Stability against breakup of charges (−2, +4, +1, −3) of masses (5, 3, 1, 1) in a plane

Four point charges move in a continuous plane, with H = Σ pᵢ²/2mᵢ + Σᵢ<ⱼ qᵢqⱼ/rᵢⱼ and ħ = 1. Particles 1 to 4 have charges −2, +4, +1, −3 and masses 5, 3, 1, 1. E is the bottom of the spectrum, at zero total momentum. Labels such as 12 name groups of particles. Is there a bound state, and by how much?

All bounds are rounded outwards (lower ones down, upper ones up). Percentages come from the printed numbers and, except the first trial function's, are rounded down.

By the HVZ theorem the continuum starts at the lowest breakup into two fragments. A trial energy proves binding only against lower bounds on those. A fragment with no attraction counts as 0, and a pair with attraction −g/r and ν = 1/mᵢ + 1/mⱼ has −2g²/ν. Triples are bounded below by a verified local energy (Barta) or by their pairs. Upper bounds come from Gaussians or from their own breakups. Rounded outwards:
12: g = 8, ν = 8/15, energy −240
13: g = 2, ν = 1.2, energy [−6.67, −6.66]
24: g = 12, ν = 4/3, energy −216
34: g = 3, ν = 2, energy −9
123: [−240.41, −240.00], not shown to be below its pair 12
124: [−325.86, −324.16], at least 35% below its pair 12
134: [−9.03, −9.00], not shown to be below its pair 34
234: [−216.39, −216.00], not shown to be below its pair 24

The breakups are:
fragments | their charges | energy
124 + 3 | −1, +1 | [−325.86, −324.16]
12 + 34 | +2, −2 | −249
123 + 4 | +3, −3 | [−240.41, −240.00]
13 + 24 | −1, +1 | [−222.67, −222.66]
234 + 1 | +2, −2 | [−216.39, −216.00]
134 + 2 | −4, +4 | [−9.03, −9.00]
14 + 23 | −5, +5 | 0
The lowest is 124 + 3. If the lowest breakup has oppositely charged fragments, their 1/r tail binds them. Here every breakup is of that type. So the system is bound whatever a trial function gives.

A first trial function is exp(−Σ aᵢⱼrᵢⱼ²), with a₁₂ = 330, a₁₃ = 0.82, a₂₄ = 43, a₃₄ = 0.35 and the rest zero. Its kinetic energy is Σaν ≈ (330 × 8/15 + 0.82 × 1.2 + 43 × 4/3 + 0.35 × 2) ≈ 235. Each ⟨1/r⟩ is √(2π/Ω), where Ω is the pair's resistance in a network of conductances aᵢⱼ: Ω₁₂ = 0.003028, Ω₁₃ = 0.8570, Ω₁₄ = 0.02612, Ω₂₃ = 0.8583, Ω₂₄ = 0.02312, Ω₃₄ = 0.8675. The potential energy is −8 × 45.55 − 2 × 2.708 + 6 × 15.51 + 4 × 2.706 − 12 × 16.49 − 3 × 2.691 ≈ −472. The total, about −237, is 27% short of −325.86.

Sums of such Gaussians, with every aᵢⱼ locally optimized as a random search adds terms, under a growing cap on their widths, give in ball arithmetic the upper bounds U. Margins are relative, and rounded down.
Gaussians | U | margin below −325.86 | below −324.16 (no proof) | seconds
1 | −239 | −26.7% | −26.3% | 0.03
3 | −301 | −7.63% | −7.15% | 0.1
8 | −321 | −1.50% | −0.975% | 0.3
20 | −325.27 | −0.182% | 0.342% | 1.0
60 | −325.97 | 0.0337% | 0.558% | 2.9
200 | −326.08 | 0.0675% | 0.592% | 13

U first passes −325.86 with 60 Gaussians. The system is bound, by at least 0.220. A separate splitting of H into triples gives E ≥ −330.2, so the binding energy is at most 6.04.

In the last trial state (⟨1/r⟩ is rounded so as to raise the energy, and ⟨r⟩ is uncertified):
pairs | qᵢqⱼ | ⟨1/r⟩ | ⟨r⟩ | ⟨r⟩ of the pair alone
12 | −8 | 55.067 | 0.0379 | 0.0333
13 | −2 | 3.5095 | 0.542 | 0.300
14 | +6 | 18.998 | 0.0887 | –
23 | +4 | 3.4369 | 0.543 | –
24 | −12 | 26.793 | 0.0790 | 0.0556
34 | −3 | 3.6035 | 0.546 | 0.333